Error bounds on the dipole moment μ_y of guanidine

Guanidine, CH₅N₃, has the SMILES NC(N)=N, whose order numbers its heavy atoms. It is held planar, with these (y, z) in Å: N1 (0.84, 0.81), C2 (−0.30, 0.03), N3 (−0.04, −1.32), N4 (−1.52, 0.44), H on N1 (1.77, 0.43), H on N1 (0.76, 1.82), H on N3 (0.88, −1.72), H on N3 (−0.84, −1.94), H on N4 (−1.56, 1.46). Ĥ is the Coulomb Hamiltonian of 24 electrons (8 more are frozen) in 14 orbitals: 5a′² 6a′² 7a′² 8a′² 9a′² 10a′² 11a′² 12a′² 1a″² 2a″² 13a′² 3a″² of Hartree–Fock (RHF) in cc-pVDZ, and the lowest 2 of the 9 virtual combinations closest to the STO-3G space. Its rounded integrals define a finite-basis problem, not the continuum one. Energies are in mEh, with totals counted from E(RHF) = −204.139 Eh. The Fock levels are 5a′ −1280 (29% on C2), 6a′ −1154 (32% on N1), 7a′ −1110 (44% on N4), 8a′ −810, 9a′ −725 (33% on N3), 10a′ −708 (47% on N1), 11a′ −623 (34% on H), 12a′ −593 (36% on N4), 1a″ −556 (35% on C2), 2a″ −409 (52% on N1), 13a′ −404 (85% on N4), 3a″ −332 (62% on N4), 4a″ 343 (59% on C2) and 14a′ 505 (54% on H). Percentages are uncertified weights of orbitals on atoms (all H together) and, below, of vectors in excitations i → a of the RHF determinant (only the largest are listed).

ψ is the lowest of 1665 ¹A′ states (in Cs), and A is the dipole moment μ_y, Σqy over all charges q, about the centre of nuclear charge (in D). Operators are projected on these states. Enclose ⟨A⟩ in ψ from the means E, a and standard deviations σ, Δ of Ĥ, A in trial states φ: the normalized Møller–Plesset wavefunctions through a given order. A sharp floor under the second level may be used. Bounds are rounded outwards. Widths are taken from the printed bounds; other table entries, intermediate steps and diagnostics use unrounded values.

As an exception, ratios quoted in the text come from the printed numbers. Bounds on sin θ and the margin after ± are rounded up, and the worst-case cos θ down.

The one-electron matrix of A has the rounded eigenvalues −7.76, −4.96, −4.7, −4.26, −2.71, −1.82, −0.7, −0.26, 0.63, 1.93, 3.57, 6.18, 6.32, 8.09, and the frozen electrons add 2.80. Filling the unrounded ones from either end with 12 pairs gives A₋ = −27 ≤ A ≤ A₊ = 27.4. Shell by shell, RHF gives 2.796 (frozen electrons) − 2×0.894 (5a′) − 2×2.620 (6a′) + 2×2.744 (7a′) − 2×1.270 (8a′) − 2×0.834 (9a′) − 2×4.103 (10a′) − 2×1.164 (11a′) + 2×2.894 (12a′) − 2×0.741 (1a″) − 2×2.790 (2a″) + 2×6.191 (13a′) + 2×3.220 (3a″) ≈ 4.06. The determinant's Δ² = 2×2.82² (3a″ → 4a″) + 2×1.07² (11a′ → 14a′) + 2×1.06² (10a′ → 14a′) + 2×0.920² (2a″ → 4a″) + 2×0.635² (12a′ → 14a′) + 2×0.611² (9a′ → 14a′) + … ≈ 4.91², and its σ² = 193² is 23% 3a″² → 4a″², 15% 1a″² → 4a″² and 7.1% 6a′ 2a″ → 4a″ 14a′. The second ¹A′ level (90% 3a″ → 4a″), rounded down, is β = 383. A verified Cholesky factorization of Ĥ − β plus a rank-one term proves that only ψ lies below it (this step needs the whole matrix, and is not timed below).

Write ψ = φ cos θ + χ sin θ, with χ ⊥ φ. Any admixture of levels above β adds to the spread of φ's energy, so (Temple, Eckart) tan θ ≤ σ/(β − E), which for order 1 is 52.10/(383 + 23.6): at worst, sin θ = 0.1271 and cos θ = 0.9918. If B ⪰ 0 has mean b in φ, Cauchy–Schwarz gives ⟨B⟩ ≥ ⟨ψ|B|φ⟩²/b ≥ (b cos θ − Δ sin θ)²/b for a positive bracket (Weinhold). Here a = 4.03 and Δ = 4.676. For B = A + 27 the bracket is 31.03×0.9918 − 4.676×0.1271 = 30.18, so ⟨A⟩ ≥ −27 + 30.18²/31.03 ≈ 2.3. For B = 27.4 − A the bracket is 23.37×0.9918 − 4.676×0.1271 = 22.58, so ⟨A⟩ ≤ 27.4 − 22.58²/23.37 ≈ 5.6. Without Δ, the bound a ± (A₊ − A₋) sin θ = 4.03 ± 6.92 is 4.2 times as wide.

The same steps for each trial state, with the milliseconds taken to find it, give:
φ | dimension | ms | E | σ | a | Δ | sin θ ≤ | lower | upper
RHF | 1 | <0.1 | 0.0 | 193 | 4.06 | 4.91 | 0.451 | −6.1 | 12.6
order 1 | 169 | 1 | −23.6 | 52.1 | 4.03 | 4.68 | 0.128 | 2.3 | 5.6
order 2 | 1665 | 2 | −25.9 | 19.9 | 3.91 | 4.65 | 0.0486 | 3.3 | 4.5
order 3 | 1665 | 3 | −26.3 | 8.61 | 3.82 | 4.64 | 0.0211 | 3.61 | 4.03
order 4 | 1665 | 4 | −26.3 | 3.86 | 3.78 | 4.63 | 0.00942 | 3.68 | 3.87
order 6 | 1665 | 6 | −26.4 | 0.780 | 3.744 | 4.63 | 0.00191 | 3.725 | 3.762
order 8 | 1665 | 8 | −26.4 | 0.147 | 3.7370 | 4.63 | 0.000359 | 3.7336 | 3.7403

The RHF value, 4.05995, is first excluded by order 3, and order 8 proves that correlation in this space lowers ⟨A⟩ by 0.3196 to 0.3264 D. ⟨A⟩ is positive, as order 1 is the first to prove. The width at order 8 is 2.1% of 0.324, the distance from RHF's 4.060 to the uncertified true 3.736.

Diagonalization (uncertified) gives E₀ = −26.36 and ⟨A⟩ = 3.73558, and locates the slack. For some of the trial states, the table compares the bound on sin θ that an exact E₀ would allow with the true value, and then shows what the error χ is made of and how much it changes ⟨A⟩:
φ | E − E₀ | Eckart's √((E − E₀)/(β − E₀)) | true sin θ | χ | unsigned cosine of χ and (A − a)φ | linear term, sin 2θ ⟨χ, Aφ⟩ | ⟨A⟩ − a
order 1 | 2.8 | 0.083 | 0.062 | 60% doubles | 0.50 | −0.29 | −0.29
order 2 | 0.51 | 0.036 | 0.029 | 51% singles | 0.62 | −0.17 | −0.17
order 3 | 0.10 | 0.016 | 0.014 | 55% singles | 0.67 | −0.085 | −0.085
order 4 | 0.021 | 0.0073 | 0.0063 | 57% singles | 0.69 | −0.040 | −0.040
order 6 | 0.00086 | 0.0015 | 0.0013 | 56% singles | 0.69 | −0.0081 | −0.0081

At order 2, the bound on sin θ is 1.7 times the truth: it allows for an error only 409 above E₀, while the root-mean-square excitation is 678.

With order 8's sin θ ≤ 0.000359, other observables are bounded too:
observable | range | RHF | a | Δ | lower | upper
electric field gradient at N4, Σq(3x² − r²)/r⁵ over all other charges q, about that nucleus (in a.u.) | [−4.86, 2.64] | −0.1359 | −0.0281 | 1.44 | −0.0291 | −0.0270
number of promoted electrons, the total occupation of the orbitals that RHF leaves empty | [0, 4] | 0 | 0.04532 | 0.296 | 0.04511 | 0.04554

Varying N1–C2 (moving its two sides rigidly), with new orbitals, order 8 gives:
N1–C2 | β − E | σ | sin θ ≤ | range | a | Δ | lower | upper
1.20 Å | 426 | 0.113 | 0.000267 | [−24.2, 27.1] | 4.6425 | 4.48 | 4.6401 | 4.6450
1.38 Å | 409 | 0.147 | 0.000359 | [−27, 27.4] | 3.7370 | 4.63 | 3.7336 | 3.7403
1.50 Å | 390 | 0.220 | 0.000564 | [−27.5, 29.2] | 3.249 | 5.20 | 3.243 | 3.255
1.70 Å | 345 | 0.549 | 0.00160 | [−26.8, 32.9] | 2.511 | 5.39 | 2.494 | 2.529

So ⟨A⟩ falls at each step from 1.20 Å to 1.70 Å.